Proving the ground-state spin of a seven-site cluster with 12 bonds as a site energy varies

The seven sites have one orbital each, and the 12 bonds are 1–2–…–7, 1–5, 1–7, 2–6, 3–6, 4–7 and 5–7. The Hamiltonian is H = −t Σ hᵢⱼ + U Σ nᵢ↑nᵢ↓, where hᵢⱼ = Σσ (c†ᵢσ cⱼσ + h.c.) hops along a bond. Here t = 1 and U = 6, so energies are in units of t.

Let H(λ) be this Hamiltonian with the energy of sites 5 and 7 lowered by λ. E(S) is the finite model's lowest energy with four electrons and total spin S. Which spin is lowest at each point of 3 ≤ λ ≤ 6?

Lower bounds are rounded down, intervals where the spin is proved are rounded inwards, and those that contain a crossing outwards. Percentages come from the printed intervals.

Values on a grid prove nothing in between, but each E is a minimum of functions linear in λ, and so is concave. It therefore lies above the chord through any two lower bounds, between their points, and below the straight line ⟨H(λ)⟩ of any one trial state, whose slope is that state's occupation of the shifted sites, with a minus sign. The lower bounds below come from verified Cholesky factorizations (the numbers of multiplets are 196 for S = 0 and 210 for S = 1; 0.1 s in all), and the lines from the lowest state at each point, rounded upwards.

λ | E(0) ≥ | line above E(0) | E(1) ≥ | line above E(1) | other spins ≥
3 | −11.8045 | −6.6134 − 1.7303λ | −11.4828 | −6.6517 − 1.6103λ | −9.6879
4.1 | −13.7732 | −6.2155 − 1.8433λ | −13.7334 | −4.6585 − 2.2133λ | −11.7686
4.5 | −14.5176 | −6.0629 − 1.8788λ | −14.6282 | −4.4539 − 2.2609λ | −12.5331
6 | −17.7478 | −2.4804 − 2.5445λ | −18.1609 | −3.4589 − 2.4503λ | −15.4272

The lines above E(1) from λ = 4.5 and 6 meet at λ ≈ 5.25343, at a height of −16.3314. The nearest rival chord, under E(0), is at −16.1401 there and clears both ends too, so S = 1 on that whole interval. Between λ = 4.1 and 4.5, the chord under E(1) minus the line −6.2155 − 1.8433λ above E(0) goes from 0.03963 to −0.11785, which gives S = 0 from 4.1 up to 4.200. Between λ = 4.5 and 4.1, the chord under E(0) minus the line −4.4539 − 2.2609λ above E(1) goes from 0.11035 to −0.04961, which gives S = 1 from 4.5 down to 4.225. The points were chosen one at a time, each near the middle of a long stretch that was still open. Using every interval's chords and the lines from its two ends, they decide this much:

point added | proved | share of the range left open
3 and 6 | S = 0 on (3, 3.64); S = 1 on (5.12, 6) | 49%
4.5 | S = 0 on (3, 3.99); S = 1 on (4.26, 6) | 9.0%
4.1 | S = 0 on (3, 4.2); S = 1 on (4.215, 6) | 0.50%

The singlet and the triplet cross somewhere in 4.200 ≤ λ ≤ 4.215. At λ = 4.1 their lines' slopes are −1.8433 and −2.2133, so raising λ favours the triplet.